Certified bond orders and spin correlations of p-divinylbenzene in the Hubbard model

The molecule is C₁₀H₁₀, with the SMILES C=Cc1ccc(C=C)cc1. Its 10 carbons, numbered in that order, have one π orbital each, and the 10 bonds are 1–2–…–8, 9–10, 3–10 and 6–9. The Hamiltonian is H = −t Σ hᵢⱼ + U Σ nᵢ↑nᵢ↓, where hᵢⱼ = Σσ (c†ᵢσ cⱼσ + h.c.) hops along a bond. Here t = 1 and U = 1.5, so energies are in units of t.

Consider the lowest state of this finite lattice model with 10 π electrons and total spin S = Sᶻ = 0, or the equal mixture if there are several. We bound its expectation values of 10 local operators X, such as h₁₂, n₁↑n₁↓ and S₁·S₂. A bond's order is ⟨hᵢⱼ⟩/2.

Bounds are rounded outwards (lower ones down, upper ones up). Ratios and percentages come from the printed numbers.

The Hückel levels are ±2.214, ±1.675, ±1 (twice) and ±0.539, so 10 free electrons close a shell below a gap of 1.078. Atom by atom, the frontier orbitals are (0.47, 0.26, −0.34, −0.22, 0.22, 0.34, −0.26, −0.47, 0.22, −0.22) at −0.539 and (0.47, −0.26, −0.34, 0.22, 0.22, −0.34, −0.26, 0.47, 0.22, 0.22) at 0.539. A Lanczos vector of spin 0 over 63,504 determinants shows that the lowest singlet has ⟨H⟩ ≤ −9.5487, against −9.1072 for the best determinant found, a correlation energy of 0.4415. So that singlet's ⟨X⟩ lies between the least and greatest values over all moments that obey its ceiling on ⟨H⟩, make ⟨A†B⟩ a positive semidefinite matrix, and have ⟨A†Z⟩ = 0 for Z = Σnᵢ − 10 and the total Sᶻ and S⁺. They are also invariant under spin rotations, particle–hole conjugation and the four permutations of the atoms that preserve H. A and B run over 1, cᵢσ, nᵢ, nᵢ↑nᵢ↓, cᵢ↑cᵢ↓ and the spins Sᵢ and the families below, together with adjoints, spin-rotated images and i ↔ j.

level | added | moments | ⟨H⟩ ≥ | room under the ceiling | room/correlation energy | seconds for all X
1 | nᵢ↓cᵢ↑ on the 10 atoms | 111 | −9.7605 | 0.2118 | 48% | 1.3
2 | Sᶻᵢcⱼ↑ + S⁻ᵢcⱼ↓ on the 10 bonds; Sᶻᵢcₖ↑ + S⁻ᵢcₖ↓ on the 12 pairs i, k two bonds apart | 327 | −9.6026 | 0.0539 | 12% | 3.3
3 | nᵢcⱼ↑ on the 10 bonds; c†ⱼ↓cᵢ↑cᵢ↓ on the 10 bonds; c†c and cc on all 45 pairs (the D, Q and G conditions); the spin-½ parts of c†cc, one factor per atom, on the 12 connected triples | 1721 | −9.5553 | 0.0066 | 1.5% | 100
4 | stationarity conditions, ⟨[H, A†B]⟩ = 0, true of any eigenstate, for A and B of the form cᵢ↑ or nᵢ↓cᵢ↑ | 1721 | −9.5548 | 0.0061 | 1.4% | 93

Each end of each interval on ⟨X⟩ has its own verified certificate.

X | free electrons | level 1 | level 2 | level 3 | level 4 | symmetry-averaged trial state
h₁₂ | 1.812 | [1.28, 1.90] | [1.53, 1.83] | [1.6664, 1.7625] | [1.7066, 1.7288] | 1.7216
h₂₃ | 0.827 | [0.45, 1.25] | [0.60, 1.02] | [0.7246, 0.8654] | [0.7779, 0.8074] | 0.7905
h₃₄ | 1.201 | [0.87, 1.31] | [1.055, 1.256] | [1.1407, 1.2093] | [1.1661, 1.1865] | 1.1782
h₄₅ | 1.389 | [0.98, 1.63] | [1.19, 1.49] | [1.287, 1.390] | [1.322, 1.356] | 1.341
h₁₂ − h₂₃ | 0.985 | [0.11, 1.40] | [0.55, 1.20] | [0.8124, 1.0275] | [0.8999, 0.9506] | 0.9311
n₁↑n₁↓ | 0.250 | [0.070, 0.241] | [0.124, 0.205] | [0.1526, 0.1813] | [0.1648, 0.1694] | 0.1676
n₃↑n₃↓ | 0.250 | [0.109, 0.272] | [0.168, 0.235] | [0.1960, 0.2196] | [0.2043, 0.2125] | 0.2088
S₁·S₂ | −0.308 | [−0.62, 0.62] | [−0.483, −0.344] | [−0.4429, −0.3956] | [−0.4236, −0.4152] | −0.4203
S₂·S₃ | −0.064 | [−0.57, 0.57] | [−0.161, −0.027] | [−0.1035, −0.0610] | [−0.0891, −0.0708] | −0.0792
S₄·S₁₀ | 0.000 | [−0.59, 0.59] | [−0.054, 0.070] | [0.004, 0.040] | [0.007, 0.038] | 0.023

Level 1 proves that bond 1–2 has a higher order than 2–3 and that the interaction lowers ⟨n₁↑n₁↓⟩. Level 2 proves that the interaction lowers ⟨S₁·S₂⟩ and that the interaction lowers ⟨n₃↑n₃↓⟩. Level 3 proves that the spins on atoms 4 and 10 are ferromagnetically correlated. Subtracting level 4's intervals of h₁₂ and h₂₃ would give [0.8992, 0.9509], about the same as bounding the difference itself. Stationarity narrows the intervals by 14% for S₄·S₁₀ up to 84% for n₁↑n₁↓.

A worse trial state raises the ceiling. At level 3 the interval for h₂₃ then grows like this:

ceiling raised by | room | interval | width/√room
0 | 0.0066 | [0.7246, 0.8654] | 1.7
0.007 | 0.0136 | [0.6936, 0.8960] | 1.7
0.02 | 0.0266 | [0.6527, 0.9359] | 1.7
0.1 | 0.1066 | [0.5083, 1.0744] | 1.7

From the first row to the third, the width goes as the room to the power 0.50, near the ½ expected if the least energy at fixed ⟨X⟩ is quadratic in ⟨X⟩.